Matching powers in a factorization for a quartic potential in five dimensions

(a) A particle in five dimensions has H = −∇² + V with V = r⁴/4 − r³/2 + r²/4 − 3r (ħ²/2m = 1). E₀ is its lowest energy. Choose the factorization so as to cancel as much of V as possible. Does it give E₀ exactly?
(b) As in (a), with V = r⁴/4 − 3r³/2 + 9r²/4 − 3r.
(c) As in (a), with V = r⁴/4 − 2r³ + 4r² − 3r.

Bounds are rounded outwards (lower ones down, upper ones up). Percentages come from the rounded numbers as printed.

(a) The ground state has no node, so work among radial states. Here ∇²ψ = ψ″ + 4ψ′/r, with weight r⁴.

For real W(r), integrating ‖ψ′ + Wψ‖² by parts gives H = A†A + U, with A = d/dr + W and U = V + div W − W², where div W = W′ + 4W/r (it is enough to treat ψ that vanish near r = 0). As A†A ≥ 0, E₀ ≥ inf U, and a number lies under U if the difference can be written with no negative term. Take W = ar² + br, and cancel the coefficients in U of
  r⁴: 1/4 − a² = 0, take a = 1/2
  r³: −2ab − 1/2 = −b − 1/2 = 0, so b = −1/2

With W = r²/2 − r/2,
  div W = 3r − 5/2 and W² = r⁴/4 − r³/2 + r²/4
  U = −5/2
is constant. A annihilates χ = exp(−∫W), and χ = e^(r²/4 − r³/6) has finite energy. So E₀ = −5/2 exactly.

For comparison: the state ψ = e^(−a²r²/2) has ⟨rⁿ⁺²⟩/⟨rⁿ⟩ = (n + 5)/(2a²) and ⟨r⟩ = 8/(3√π·a), and kinetic energy 5a²/2. So ⟨H⟩ = 5a²/2 + 35/(16a⁴) − 4/(√π·a³) + 5/(8a²) − 8/(√π·a), which has a minimum near a = 0.821, and a = 5/6 gives E₀ ≤ 125/72 + 567/125 − 864/(125√π) + 9/10 − 48/(5√π) < −2.14. That is too high by 14% of the zero-point energy (2.50).

(b) Take W = ar² + br, and cancel the coefficients in U of
  r⁴: 1/4 − a² = 0, take a = 1/2
  r³: −2ab − 3/2 = −b − 3/2 = 0, so b = −3/2

With W = r²/2 − 3r/2,
  div W = 3r − 15/2 and W² = r⁴/4 − 3r³/2 + 9r²/4
  U = −15/2
is constant. A annihilates χ = exp(−∫W), and χ = e^(3r²/4 − r³/6) has finite energy. So E₀ = −15/2 exactly.

For comparison: take ψ = φ = r²¹ e^(−7r), so that ψ′/φ = 21/r − 7. Averaging over the normalized φ², ⟨rⁿ⁺¹⟩/⟨rⁿ⟩ = (n + 47)/14, so ⟨1/r²⟩ = 98/1035, ⟨1/r⟩ = 7/23, ⟨r⟩ = 47/14, ⟨r²⟩ = 564/49, ⟨r³⟩ = 282/7 and ⟨r⁴⟩ = 7050/49. Then
  kinetic = ⟨49 − 294/r + 441/r²⟩ = 49 − 2058/23 + 4802/115 = 147/115
  potential = ⟨r⁴/4 − 3r³/2 + 9r²/4 − 3r⟩ = 3525/98 − 423/7 + 1269/49 − 141/14 = −423/49
and E₀ ≤ 147/115 − 423/49 = −41442/5635 < −7.354. That is too high by 6.5% of the zero-point energy (2.25).

(c) Take W = ar² + br, and cancel the coefficients in U of
  r⁴: 1/4 − a² = 0, take a = 1/2
  r³: −2ab − 2 = −b − 2 = 0, so b = −2

With W = r²/2 − 2r,
  div W = 3r − 10 and W² = r⁴/4 − 2r³ + 4r²
  U = −10
is constant. A annihilates χ = exp(−∫W), and χ = e^(r² − r³/6) has finite energy. So E₀ = −10 exactly.

For comparison: take ψ = φ = r⁴⁰ e^(−10r), so that ψ′/φ = 40/r − 10. Averaging over the normalized φ², ⟨rⁿ⁺¹⟩/⟨rⁿ⟩ = (n + 85)/20, so ⟨1/r²⟩ = 100/1743, ⟨1/r⟩ = 5/21, ⟨r⟩ = 17/4, ⟨r²⟩ = 731/40, ⟨r³⟩ = 63597/800 and ⟨r⁴⟩ = 699567/2000. Then
  kinetic = ⟨100 − 800/r + 1600/r²⟩ = 100 − 4000/21 + 160000/1743 = 2300/1743
  potential = ⟨r⁴/4 − 2r³ + 4r² − 3r⟩ = 699567/8000 − 63597/400 + 731/10 − 51/4 = −89573/8000
and E₀ ≤ 2300/1743 − 89573/8000 < −9.877. That is too high by 5.0% of the zero-point energy (2.48).